Handy–Bessis bounds for the asymmetric double well x⁶ − 8x² − 2x

A particle on the whole line has H = ½p² + V, with V = x⁶ − 8x² − 2x and ħ = m = 1. V has a local minimum of −11.3 at x ≈ 1.31; a local minimum of −6.19 at x ≈ −1.24; a local maximum of 0.125 at x ≈ −0.125. Bound the lowest level, E₀.

Bounds, including derived ones, are rounded outwards (lower ones down, upper ones up). Widths come from the printed numbers.

The lowest state has no node, so μₜ = ∫xᵗψ dx are the moments of a positive measure. For a test function h, (H − E)h = R with
  R = −0.5h″ + (x⁶ − 8x² − 2x − E)h.
At E = E₀, ∫Rψ dx = 0. Taking h = xᵗ gives
  μₜ₊₆ − 8μₜ₊₂ − 2μₜ₊₁ − Eμₜ − 0.5t(t − 1)μₜ₋₂ = 0
With μ₀ = 1, in terms of E, μ₁, μ₂, μ₃, μ₄ and μ₅,
  μ₆ = E + 2μ₁ + 8μ₂
  μ₇ = Eμ₁ + 2μ₂ + 8μ₃
  μ₈ = 1 + Eμ₂ + 2μ₃ + 8μ₄
  μ₉ = 3μ₁ + Eμ₃ + 2μ₄ + 8μ₅

Their Hankel matrix must be positive. For instance,
  μ₄μ₆ − μ₅² = Eμ₄ + 2μ₁μ₄ + 8μ₂μ₄ − μ₅² ≥ 0
  μ₆μ₈ − μ₇² = E + 2μ₁ + 8μ₂ + E²μ₂ + 2Eμ₃ + 8Eμ₄ − E²μ₁² − 2Eμ₁μ₂ + 4μ₁μ₃ − 16Eμ₁μ₃ + 16μ₁μ₄ − 4μ₂² + 8Eμ₂² − 16μ₂μ₃ + 64μ₂μ₄ − 64μ₃² ≥ 0
Where that fails, some h has R > 0, which the integral above forbids at E₀. At E = −10,
  h = x⁴ − 5x³ + 8x² − 4.6x + 1.5
  h″ = 12x² − 30x + 16
  R = x¹⁰ − 5x⁹ + 8x⁸ − 4.6x⁷ − 6.5x⁶ + 38x⁵ − 44x⁴ − 29.2x³ + 71.2x² − 34x + 7
R is positive, with minimum 0.18 at x ≈ 1.31. As h > 0 too, the local energy E + R/h exceeds E, and E₀ > −10 (Barta).
At E = −5,
  h = x⁸ − 3x⁷ − 5x⁶ + 20x⁵ − 33x³ + 24x² − 14x + 5.3
  h″ = 56x⁶ − 126x⁵ − 150x⁴ + 400x³ − 198x + 48
  R = x¹⁴ − 3x¹³ − 5x¹² + 20x¹¹ − 8x¹⁰ − 11x⁹ + 75x⁸ − 179x⁷ − 87.7x⁶ + 427x⁵ − 51x⁴ − 301x³ + 105.6x² + 18.4x + 2.5
R is positive, with minimum 0.60 at x ≈ 0.829. Here h changes sign at x ≈ 0.569 and 1.82. Kept only where h < 0, so that hR < 0, the test function is a trial state of energy below E, so E₀ < −5.
The table has the best bounds found as more moments are used, each with an exactly checked h. Diagonalization guides the search for E. The interval's width is relative to the first excitation energy, E₁ − E₀ ≈ 4.50.

moments up to | matrix size | E₀ | width | seconds
x⁶ | 4 | ≥ −11.4 | — | 0.02
x⁸ | 5 | ≥ −11.4 | — | 0.02
x¹⁰ | 6 | ≥ −9.2 | — | 0.03
x¹² | 7 | [−8.7, 0.6] | 2.1 | 0.04
x¹⁴ | 8 | [−8.7, −5.9] | 0.62 | 0.04
x¹⁶ | 9 | [−8.0, −6.5] | 0.33 | 0.05
x²⁰ | 11 | [−7.56, −7.19] | 0.082 | 0.06
x²⁴ | 13 | [−7.366, −7.28] | 0.019 | 0.1
x²⁸ | 15 | [−7.353, −7.336] | 0.0038 | 0.1
x³² | 17 | [−7.3442, −7.3409] | 7.3×10⁻⁴ | 0.2
x⁴⁰ | 21 | [−7.34244, −7.342333] | 2.4×10⁻⁵ | 0.4

Any positive factor may multiply both the measure and the test function, which changes the recursion. With moments up to x²⁴, and factors scaled to the diagonalized state's size:

factor | E₀ | width
exp(−0.07x²) | [−7.365, −7.28] | 0.019
exp(−0.2x²) | [−7.366, −7.302] | 0.014
exp(−0.4x²) | [−7.371, −7.320] | 0.011
exp(−0.02x⁴) | [−7.359, −7.302] | 0.013
exp(−0.05x⁴) | [−7.354, −7.322] | 0.0071
exp(−0.1x⁴) | [−7.349, −7.3377] | 0.0025

With the factor exp(−0.1x⁴),
  R = −0.5h″ + 0.4x³h′ + (0.92x⁶ − 7.4x² − 2x − E)h
  0.92μₜ₊₆ + 0.2(2t − 37)μₜ₊₂ − 2μₜ₊₁ − Eμₜ − 0.5t(t − 1)μₜ₋₂ = 0
At E = −8,
  h = x⁶ − 5x⁵ + 9x⁴ − 8.4x³ + 6.1x² − 2.8x + 0.85
  h′ = 6x⁵ − 25x⁴ + 36x³ − 25.2x² + 12.2x − 2.8
  h″ = 30x⁴ − 100x³ + 108x² − 50.4x + 12.2
  R = 0.92x¹² − 4.6x¹¹ + 8.28x¹⁰ − 7.728x⁹ + 0.612x⁸ + 22.424x⁷ − 33.418x⁶ − 5.92x⁵ + 33.54x⁴ − 9.8x³ − 5.89x² + 1.1x + 0.7
R is positive, with minimum 0.016 at x ≈ 1.25. Also h > 0, so E₀ > −8.

moments up to | E₀ with this factor | width | seconds
x⁶ | ≥ −10.7 | — | 0.02
x⁸ | [−10.0, 0.4] | 2.3 | 0.03
x¹⁰ | [−9.1, −1.3] | 1.7 | 0.04
x¹² | [−7.9, −3.3] | 1.0 | 0.04
x¹⁴ | [−7.72, −6.4] | 0.29 | 0.04
x¹⁶ | [−7.65, −7.22] | 0.096 | 0.05
x²⁰ | [−7.364, −7.28] | 0.019 | 0.08
x²⁴ | [−7.349, −7.3377] | 0.0025 | 0.1
x²⁸ | [−7.3433, −7.3418] | 3.3×10⁻⁴ | 0.1
x³² | [−7.342406, −7.34223] | 3.9×10⁻⁵ | 0.2
x⁴⁰ | [−7.3423655, −7.3423632] | 5.1×10⁻⁷ | 0.4

Let E* be the lowest level for V = x⁶ − 8x² − x. With test functions exp(−0.1x⁴) h,
  R = −0.5h″ + 0.4x³h′ + (0.92x⁶ − 7.4x² − x − E)h
  0.92μₜ₊₆ + 0.2(2t − 37)μₜ₊₂ − μₜ₊₁ − Eμₜ − 0.5t(t − 1)μₜ₋₂ = 0
  μ₆ = (25E + 25μ₁ + 185μ₂)/23
  μ₇ = (25Eμ₁ + 25μ₂ + 175μ₃)/23
  μ₈ = (25 + 25Eμ₂ + 25μ₃ + 165μ₄)/23
At E = −7.5,
  h = x⁶ − 10x⁴ + 40x² − 37x + 14.5
  h′ = 6x⁵ − 40x³ + 80x − 37
  h″ = 30x⁴ − 120x² + 80
  R = 0.92x¹² − 9.2x¹⁰ + 31.8x⁸ − 35.04x⁷ + 78.84x⁶ + 10x⁵ − 354x⁴ + 219x³ + 289.7x² − 292x + 68.75
R is positive, with minimum 0.59 at x ≈ 1.32. Also h > 0, so E* > −7.5.
Moments up to x⁴⁰ put E* in [−6.1741176, −6.1741150], and E* − E₀ in [1.1682456, 1.1682505].